Ising model on the rectangular lattice, with J₁, J₂, J₃, J₅, J₆ and J₇

The infinite rectangular lattice consists of the integer points (x, y), with metric R² = x² + 2y². Each site has a spin σ = ±1, and H = Σ J σᵢσⱼ, counting each pair once, with couplings labelled by symmetry class.

class | R² | example | pairs per site
1 | 1 | (0,0) to (1,0) | 1
2 | 2 | (0,0) to (0,1) | 1
3 | 3 | (0,0) to (1,1) | 2
5 | 6 | (0,0) to (2,1) | 2
6 | 8 | (0,0) to (0,2) | 1
7 | 9 | (0,0) to (1,2) | 2

Bound the ground-state energy per site, E₀, for (J₁, J₂, J₃, J₅, J₆, J₇) = (5, −5, 2, 5, −4, −1), (5, 1, −1, −2, −1, −2), (−4, −1, 1, 1, 1, 1), (−12, −6, 1, 1, −2, 1), (−3, 1, 2, 1, 1, 1), (20, −8, 20, 15, 12, 3) and (10, −5, 4, 5, 3, 1).

With spatial averages C = ⟨σᵢσⱼ⟩, the energy per site is E = J₁C₁ + J₂C₂ + 2J₃C₃ + 2J₅C₅ + J₆C₆ + 2J₇C₇. An inequality that holds in every state of a small cluster can be averaged over all the cluster's symmetry images. That makes it a linear constraint on these moments in any configuration, periodic or not. Below, a, b, c, … are the values on a cluster's sites, in order, and brackets give the classes of their pairs. Each step adds a constraint that the last optimum violates, and minimizes E again. The steps were picked from a wider search, with the final certificate known.

For (5, −5, 2, 5, −4, −1), E = 5C₁ − 5C₂ + 4C₃ + 10C₅ − 4C₆ − 2C₇. Term by term, E ≥ −30 at the moments (C₁, C₂, C₃, C₅, C₆, C₇) = (−1, 1, −1, −1, 1, 1).
On the right triangle a (0,0), b (1,0), c (0,2) [ab in class 1; ac in 6; bc in 7], ⟨(a+b−c)²⟩ = 3 + 2C₁ − 2C₆ − 2C₇ ≥ 1, as the sum is odd, so L₁ = 1 + C₁ − C₆ − C₇ ≥ 0. It was −2 at the last optimum; now linear programming gives E ≥ −26 at (−1, 1, −1, −1, 1, −1).
On the right triangle a (0,0), b (2,1), c (1,2) [bc in 3; ab in 5; ac in 7], (a+b+c)² ≥ 1 gives L₂ = 1 + C₃ + C₅ + C₇ ≥ 0. It was −2; now E ≥ −22 at (−1, 1, −1, −1, −1, 1).
On (0,0), (0,1), (0,2) [ab, bc in 2; ac in 6], (a−b+c)² ≥ 1 gives L₃ = 1 − 2C₂ + C₆ ≥ 0. It was −2; now E ≥ −20 at (1, 1, −1, −1, 1, 1).
On (0,0), (1,0), (0,1) [ab in 1; ac in 2; bc in 3], (b+c−a)² ≥ 1 gives L₄ = 1 − C₁ − C₂ + C₃ ≥ 0. It was −2; now E ≥ −19 at (0, 1, 0, −1, 1, 0).
The certificate is E + 19 = (11/2)L₁ + (7/2)L₂ + (3/2)L₃ + (1/2)L₄ + (3/2)(1 − C₂) + (13/2)(1 + C₅), in which no term is negative. From above, a search of periodic cells suggests σ = −1 only where x ≡ 0, 1 mod 4 (4-site cell). Per cell 2 of 4, 0 of 4, 4 of 8, 8 of 8, 0 of 4 and 4 of 8 pairs are antiparallel, which matches the optimum, so E₀ = −19.
Relative to the ordering energy (a uniformly random configuration’s energy minus this one’s), 19, the gap went 58%, 37%, 16%, 5.3%, 0, and dropping one constraint reopens it to 58% (L₁), 37% (L₂), 16% (L₃) or 5.3% (L₄). For general couplings the multipliers are (J₁ + 2J₃ − 2J₇)/2 on L₁, (J₁ + 2J₃ + 2J₇)/2 on L₂, (J₁ + 2J₃ + 2J₆ − 2J₇)/2 on L₃, (2J₃ − J₁ − 2J₇)/2 on L₄, (6J₇ − J₁ − 2J₂ − 6J₃ − 4J₆)/2 on (1 − C₂) and (4J₅ − J₁ − 2J₃ − 2J₇)/2 on (1 + C₅). Varying J₂ alone, the proof holds for J₂ ≤ −7/2.

For (5, 1, −1, −2, −1, −2), E = 5C₁ + C₂ − 2C₃ − 4C₅ − C₆ − 4C₇. With L₁ to L₄, E ≥ −15 at (−1, −1, 1, 1, −1, 1).
On (0,0), (1,0), (2,1) [ab in 1; bc in 3; ac in 5], (a+b−c)² ≥ 1 gives L₅ = 1 + C₁ − C₃ − C₅ ≥ 0. It was −2; now E ≥ −11 at (−1, −1, −1, 1, −1, 1).
On the sites of L₂, (b+c−a)² ≥ 1 gives L₆ = 1 + C₃ − C₅ − C₇ ≥ 0. It was −2; now E ≥ −9 at (−1, −1, 0, 0, −1, 1).
On (0,0), (0,1), (1,2) [ab in 2; bc in 3; ac in 7], (a+b−c)² ≥ 1 gives L₇ = 1 + C₂ − C₃ − C₇ ≥ 0. It was −1; now E ≥ −8 at (−1, 0, 0, 0, −1, 1).
The certificate is E + 8 = L₁ + (5/2)L₅ + (3/2)L₆ + L₇ + (3/2)(1 + C₁) + (1/2)(1 − C₇). Take σ = −1 only where 2x + y ≡ 0, 1 mod 4 (4-site cell). Per cell 4 of 4, 2 of 4, 4 of 8, 4 of 8, 4 of 4 and 0 of 8 pairs are antiparallel, which matches the optimum, so E₀ = −8.
Relative to the ordering energy, 8, the gap went 88%, 38%, 13%, 0, and dropping one constraint reopens it to 25% (L₁), 48% (L₅), 38% (L₆) or 13% (L₇). For general couplings the multipliers are −J₆ on L₁, (−J₂ − 2J₃ − 2J₅)/2 on L₅, (J₂ + 2J₃ − 2J₅)/2 on L₆, J₂ on L₇, (2J₁ + J₂ + 2J₃ + 2J₅ + 2J₆)/2 on (1 + C₁) and (2J₅ + 2J₆ − 3J₂ − 2J₃ − 4J₇)/2 on (1 − C₇). Varying J₃ alone, the proof holds for −5/2 ≤ J₃ ≤ −1/2. Below −5/2 the structure is beaten by σ = +1 everywhere, with moments (1, 1, 1, 1, 1, 1).

For (−4, −1, 1, 1, 1, 1), E = −4C₁ − C₂ + 2C₃ + 2C₅ + C₆ + 2C₇. With L₁ to L₇, E ≥ −7 at (1, 0, 0, −1, −1, 0).
The certificate is E + 7 = 2L₂ + (1/2)L₃ + 4(1 − C₁) + (1/2)(1 + C₆). Take σ = −1 only where y ≡ 0, 1 mod 4 (4-site cell). Per cell 0 of 4, 2 of 4, 4 of 8, 4 of 8, 4 of 4 and 8 of 8 pairs are antiparallel, and the moments are (1, 0, 0, 0, −1, −1), so E₀ = −7.
Relative to the ordering energy, 7, dropping one constraint reopens the gap to 43% (L₂) or 14% (L₃). The simpler choice of σ = −1 only where y ≡ 0 mod 2 (2-site cell) has moments (1, −1, −1, −1, 1, 1), so the certificate's nonzero terms are L₃ = 4 and 1 + C₆ = 2, and it lies (1/2)·4 + (1/2)·2 = 3 above the lower bound.

For (−12, −6, 1, 1, −2, 1), E = −12C₁ − 6C₂ + 2C₃ + 2C₅ − 2C₆ + 2C₇. With L₁ to L₇, E ≥ −22 at (1, 1, 1, −1, 1, −1).
On the sites of L₅, (a−b+c)² ≥ 1 gives L₈ = 1 − C₁ − C₃ + C₅ ≥ 0. It was −2; now E ≥ −18 at (1, 1, 1, 1, 1, −1).
On the sites of L₁, (b+c−a)² ≥ 1 gives L₉ = 1 − C₁ − C₆ + C₇ ≥ 0. It was −2; now E ≥ −14 at (1, 1, 1, 1, 1, 1).
The certificate is E + 14 = 4L₄ + 2L₈ + 2L₉ + 4(1 − C₁) + 2(1 − C₂). Take σ = +1 everywhere. Per cell 0 of 1, 0 of 1, 0 of 2, 0 of 2, 0 of 1 and 0 of 2 pairs are antiparallel, which matches the optimum, so E₀ = −14.
Relative to the ordering energy, 14, the gap went 57%, 29%, 0, and dropping one constraint reopens it to 57% (L₄), 29% (L₈) or 29% (L₉). For general couplings the multipliers are 2J₃ + 2J₅ on L₄, 2J₅ on L₈, 2J₇ on L₉, −J₁ − 2J₃ − 4J₅ − 2J₇ on (1 − C₁), −J₂ − 2J₃ − 2J₅ on (1 − C₂) and −J₆ − 2J₇ on (1 − C₆). Varying J₆ alone, the proof holds for J₆ ≤ −2.

For (−3, 1, 2, 1, 1, 1), E = −3C₁ + C₂ + 4C₃ + 2C₅ + C₆ + 2C₇. With L₁ to L₉, E ≥ −9 at (1, −1, −1, −1, −1, 1).
On (0,0), (2,1), (0,2) [ab, bc in 5; ac in 6], (a+b+c)² ≥ 1 gives L₁₀ = 1 + 2C₅ + C₆ ≥ 0. It was −2, but (1, −1, −1, 0, −1, 0) still reaches −9.
On the sites of L₇, (a+b+c)² ≥ 1 gives L₁₁ = 1 + C₂ + C₃ + C₇ ≥ 0. It was −1; now E ≥ −7 at (1, −1, −1, −1, 1, 1).
The certificate is E + 7 = L₄ + L₁₀ + 2L₁₁ + 2(1 − C₁) + (1 + C₃). Take σ = −1 only where y ≡ 0 mod 2 (2-site cell). Per cell 0 of 2, 2 of 2, 4 of 4, 4 of 4, 0 of 2 and 0 of 4 pairs are antiparallel, which matches the optimum, so E₀ = −7.
Relative to the ordering energy, 7, the gap went 29%, 29%, 0, and dropping one constraint reopens it to 14% (L₄), 29% (L₁₀) or 29% (L₁₁). The simpler choice of σ = +1 everywhere has moments (1, 1, 1, 1, 1, 1), so the certificate's nonzero terms are L₁₀ = 4, L₁₁ = 4 and 1 + C₃ = 2, and it lies 4 + 2·4 + 2 = 14 above the lower bound.

For (20, −8, 20, 15, 12, 3), E = 20C₁ − 8C₂ + 40C₃ + 30C₅ + 12C₆ + 6C₇. With L₁ to L₁₁, E ≥ −224/3 at (−1, 1/3, −1, −1/3, −1/3, 1/3).
On the sites of L₅, (a+b+c)² ≥ 1 gives L₁₂ = 1 + C₁ + C₃ + C₅ ≥ 0. It was −4/3; now E ≥ −52 at (0, 0, −1, 0, −1, 0).
On (0,0), (1,1), (0,2) [ab, bc in 3; ac in 6], (a+b+c)² ≥ 1 gives L₁₃ = 1 + 2C₃ + C₆ ≥ 0. It was −2; now E ≥ −39 at (0, 1/2, −1/2, −1/2, 0, 0).
On a (0,−1), b (0,0), c (1,0), d (2,0), e (0,1), f (1,1), add these lines, whose means follow the arrows:
  cd − bc → 0, in class 1
  −(ab + be) → −2C₂
  ac + bf + ce + df → 4C₃
  ad + de → 2C₅
  ae → C₆
Over 2⁶ states the least sum is −3, so L₁₄ = 3 − 2C₂ + 4C₃ + 2C₅ + C₆ ≥ 0. It was −1; now E ≥ −116/3 at (−1/3, 1/3, −1/3, −1/3, −1/3, −1/3).
On a (0,0), b (1,0), c (2,1), d (0,2), e (1,2) [ab, de in 1; bc, ce in 3; ac, cd in 5; ad, be in 6; ae, bd in 7], ⟨(a+b+c+d+e)²⟩ = 5 + 4C₁ + 4C₃ + 4C₅ + 4C₆ + 4C₇ ≥ 1, so L₁₅ = 1 + C₁ + C₃ + C₅ + C₆ + C₇ ≥ 0. It was −2/3; now E ≥ −35 at (0, 0, −1/2, −1/2, 0, 0).
On a (0,0), b (1,0), c (1,1), d (2,1), e (0,2) [ab, cd in 1; bc in 2; ac, bd, ce in 3; ad, de in 5; ae in 6; be in 7], ⟨(a+b+c+d+e)²⟩ = 5 + 4C₁ + 2C₂ + 6C₃ + 4C₅ + 2C₆ + 2C₇ ≥ 1, so L₁₆ = 2 + 2C₁ + C₂ + 3C₃ + 2C₅ + C₆ + C₇ ≥ 0. It was −1/2; now E ≥ −104/3 at (−1/3, 1/3, −1/3, −1/3, −1/3, 1/3).
The certificate is E + 104/3 = L₃ + (2/3)L₁₀ + (34/3)L₁₂ + (13/3)L₁₄ + (10/3)L₁₅ + (8/3)L₁₆. Take σ = −1 only where 2x − y ≡ 0, 1, 2 mod 6 (6-site cell). Per cell 4 of 6, 2 of 6, 8 of 12, 8 of 12, 4 of 6 and 4 of 12 pairs are antiparallel, which matches the optimum, so E₀ = −104/3.
Relative to the ordering energy, 104/3, the gap went 115%, 50%, 13%, 12%, 0.96%, 0, and dropping one constraint reopens it to 3.8% (L₁₀), 15% (L₁₂), 13% (L₁₄), 2.4% (L₁₅) or 0.96% (L₁₆). Dropping just L₃ costs nothing. As C₅ = −1/3 − (1/2)L₃ + (1/3)L₁₀ + (2/3)L₁₂ + (1/6)L₁₄ + (2/3)L₁₅ − (2/3)L₁₆, any configuration within ε of E₀ has −1/3 − (1/2)ε ≤ C₅ ≤ −1/3 + (1/2)ε.

For (10, −5, 4, 5, 3, 1), E = 10C₁ − 5C₂ + 8C₃ + 10C₅ + 3C₆ + 2C₇. With L₁ to L₁₆, E ≥ −16 at (−1, 1, 1, −1, 1, −1).
On the sites of L₄, (a+b−c)² ≥ 1 gives L₁₇ = 1 + C₁ − C₂ − C₃ ≥ 0. It was −2; now E ≥ −13 at (−1/3, 2/3, 0, −2/3, 1/3, −1/3).
On a (0,0), b (1,0), c (0,1), d (1,1), e (0,2) [ab, cd in 1; ac, bd, ce in 2; ad, bc, de in 3; ae in 6; be in 7], ⟨(a+b−c−d+e)²⟩ = 5 + 4C₁ − 6C₂ − 6C₃ + 2C₆ + 2C₇ ≥ 1, so L₁₈ = 2 + 2C₁ − 3C₂ − 3C₃ + C₆ + C₇ ≥ 0. It was −2/3; now E ≥ −101/8 at (−1/4, 5/8, −1/8, −5/8, 1/4, −1/4).
On the sites of L₁₄, add:
  bc + cd + ef → 3C₁
  −(ab + be) → −2C₂
  df − bf → 0, in class 3
  ad + de → 2C₅
  ae → C₆
  af → C₇
Over 2⁶ states the least sum is −3, so L₁₉ = 3 + 3C₁ − 2C₂ + 2C₅ + C₆ + C₇ ≥ 0. It was −1/4; now E ≥ −62/5 at (−1/5, 3/5, −1/5, −3/5, 1/5, −1/5).
The certificate is E + 62/5 = (1/5)L₃ + (1/10)L₁₀ + (24/5)L₁₂ + (7/10)L₁₄ + (2/5)L₁₅ + (8/5)L₁₉. Take σ = −1 only where 3x − y ≡ 0, 1, 2, 3, 4 mod 10 (10-site cell). Per cell 6 of 10, 2 of 10, 12 of 20, 16 of 20, 4 of 10 and 12 of 20 pairs are antiparallel, which matches the optimum, so E₀ = −62/5.
Relative to the ordering energy, 62/5, the gap went 29%, 4.8%, 1.8%, 0, and dropping one constraint reopens it to 0.81% (L₃), 0.81% (L₁₀), 15% (L₁₂), 0.81% (L₁₅) or 1.8% (L₁₉). Dropping just L₁₄ costs nothing. As C₅ = −3/5 − (7/10)L₃ + (2/5)L₁₀ − (4/5)L₁₂ + (3/10)L₁₄ − (2/5)L₁₅ + (2/5)L₁₉, any configuration within ε of E₀ has −3/5 − (7/2)ε ≤ C₅ ≤ −3/5 + 4ε.

The searches whose results were kept took 0.1 s, with candidate clusters and inequalities already listed.